The electric field gradient at Br in GeBr⁺ from energy bounds alone

GeBr⁺ has a bond of 2.22 Å, with z pointing from Ge to Br. Ĥ is the Coulomb Hamiltonian of 10 electrons (56 more are frozen) in 8 orbitals: 13σ² 14σ² 7π⁴ 15σ² of Hartree–Fock (RHF) in cc-pVTZ, and the 3 virtual combinations closest to the STO-3G space. Its rounded integrals define a finite-basis problem, not the continuum one. Energies are in mEh, with totals counted from E(RHF) = −4647.634 Eh. The Fock levels are 13σ −1254 (87% on Br), 14σ −870 (65% on Ge), 7π −662 (91% on Br), 15σ −653 (55% on Ge), 8π −186 (91% on Ge) and 16σ 9 (67% on Ge). Percentages are uncertified weights of orbitals on atoms and, below, of vectors in excitations i → a of the RHF determinant (only the largest are listed).

ψ is the lowest of 328 ¹A₁ states (in C₂v), and A is the electric field gradient at Br, Σq(3z² − r²)/r⁵ over all other charges q, about that nucleus (in a.u.). Operators are projected on these states. Enclose ⟨A⟩ in ψ from the concavity of the lowest energy of Ĥ + λA, using a sharp floor under the second level and these trial states, found anew at each λ in fixed orbitals: Ritz vectors in the Hartree–Fock determinant's Krylov spaces. Bounds are rounded outwards. Widths are taken from the printed bounds; other table entries, intermediate steps and diagnostics use unrounded values.

As exceptions, the worked example's bounds on ⟨A⟩, its δ, each λ* and ratios quoted in the text come from the printed numbers. The Ritz bound U is rounded up, and Temple's L down.

Shell by shell, RHF gives 0.394 (nuclei and frozen electrons) − 2×0.133 (13σ) − 2×2.378 (14σ) + 4×4.182 (7π) − 2×4.864 (15σ) ≈ 2.37. A's spectrum lies between A₋ = −23 and A₊ = 19.2. With ψ as a trial state, the lowest ¹A₁ level of Ĥ + λ(A − 2.4) obeys E₀(λ) ≤ E₀(0) + λ(⟨A⟩ − 2.4). So ⟨A⟩ is enclosed by a Ritz bound U ≥ E₀(0) and Temple's L = E − σ²/(β − E) ≤ E₀(±λ), where E and σ are a trial state's mean energy and spread. β is the second level (at λ = 0, 88% 7π → 8π) rounded down, and is proved by an untimed Cholesky factorization after lifting the lowest state. λ is in mEh per a.u.

Krylov 6 (6 functions) has U = −46.87. At λ = 2, L = −48.688 − 30.641²/(142 + 48.688) ≈ −53.62, so ⟨A⟩ ≥ 2.4 + (−53.62 + 46.87)/2 ≈ −1.0. At λ = −2, L = −46.635 − 15.983²/(166 + 46.635) ≈ −47.84, so ⟨A⟩ ≤ 2.4 + (−46.87 + 47.84)/2 ≈ 2.9.
λ | E | σ | β | L | ⟨A⟩
−10 | −60.11 | 23.6 | 205 | −62.21 | ≤ 4.0
−5 | −49.03 | 13.6 | 182 | −49.84 | ≤ 3.0
−2 | −46.64 | 16.0 | 166 | −47.84 | ≤ 2.9
−1 | −46.56 | 18.8 | 160 | −48.28 | ≤ 3.9
−0.5 | −46.67 | 20.5 | 157 | −48.74 | ≤ 6.2
0 | −46.87 | 22.4 | 154 | −49.37 | –
0.5 | −47.17 | 24.3 | 151 | −50.17 | ≥ −4.2
1 | −47.57 | 26.4 | 148 | −51.14 | ≥ −1.9
2 | −48.69 | 30.6 | 142 | −53.62 | ≥ −1.0
5 | −54.55 | 42.5 | 122 | −64.76 | ≥ −1.2
10 | −72.48 | 55.6 | 87 | −91.87 | ≥ −2.1

Summed over excited states, the uncertified curvature −E₀″(0) is χ = 2×5.79²/243 (77% 7π → 8π) + 2×1.92²/474 (70% 15σ² → 8π²) + 2×3.85²/487 (67% 15σ → 16σ) + 2×3.33²/576 (43% 14σ → 16σ) + … ≈ 0.415. If the uncertainty δ = U − L(0) = 2.50 and χ stayed constant, ±λ would give a width of 2δ/λ + χλ, which is least, 2.9, at λ* = √(5.00/0.415) ≈ 3.5. Of the actual 3.9, rounding aside, about 65% comes from the errors of L, 21% from curvature and the rest from the error of U. Upper bounds E cannot replace L: doing so at λ = ±0.5 would claim [1.797, 1.995], and miss the true 1.733.

For each trial space, trying round λ in a range set by λ*, the excitation gap and A's spread, and with the width in units of 0.637, the distance from RHF's 2.370 to the uncertified true 1.733:
trial | dimension | ms each | δ | λ* | best λ tried | lower | upper | width
RHF | 1 | <0.1 | 270 | 36 | 10, −20 | A₋ | A₊ | 66
Krylov 2 | 2 | 0.6 | 55 | 16 | ±10 | −12 | 9 | 33
Krylov 4 | 4 | 1 | 7.5 | 6.0 | ±5 | −2.9 | 4.0 | 11
Krylov 6 | 6 | 1 | 2.5 | 3.5 | ±2 | −1.0 | 2.9 | 6.1
Krylov 8 | 8 | 2 | 0.58 | 1.7 | ±2 | 0.8 | 2.3 | 2.4
Krylov 12 | 12 | 2 | 0.024 | 0.34 | ±0.5 | 1.58 | 1.89 | 0.49
Krylov 16 | 16 | 3 | 0.00041 | 0.044 | ±0.05 | 1.714 | 1.752 | 0.060

From Krylov 6 to Krylov 16, δ shrinks 6100-fold and the width 100-fold. The RHF value, 2.3702, is first excluded by Krylov 8, and Krylov 16 proves that correlation in this space lowers ⟨A⟩ by 0.618 to 0.657 a.u. ⟨A⟩ is positive, as Krylov 8 is the first to prove. Of the uncertified shift, −0.637, changes of occupation (chiefly 14σ −0.034, 7π −0.040, 15σ −0.047, 8π +0.093 and 16σ +0.031) supply 0.059. The other −0.696 is off-diagonal, A_pq times the density matrix, with its largest terms from 7π–8π (4×1.48×(−0.0641) ≈ −0.38), 15σ–16σ (2×4.51×(−0.0331) ≈ −0.30) and 14σ–15σ (2×3.39×(−0.0210) ≈ −0.14).

Varying Ge–Br, with new orbitals but λ kept near its best value above, Krylov 16 gives:
Ge–Br | RHF value | β − U | δ | λ | lower | upper
1.90 Å | −0.27 | 281 | 6.2×10⁻⁵ | ±0.02 | −0.717 | −0.703
2.22 Å | 2.37 | 201 | 0.00041 | ±0.05 | 1.714 | 1.752
2.60 Å | 4.94 | 127 | 0.0070 | ±0.2 | 3.97 | 4.16
3.00 Å | 7.42 | 73 | 0.29 | ±0.2 | 4.7 | 7.8
3.60 Å | 10.14 | 30 | 7.1 | ±0.2 | −37 | 38

So ⟨A⟩ rises at each step up to 3.00 Å, and it has opposite signs at 1.90 Å and 2.22 Å.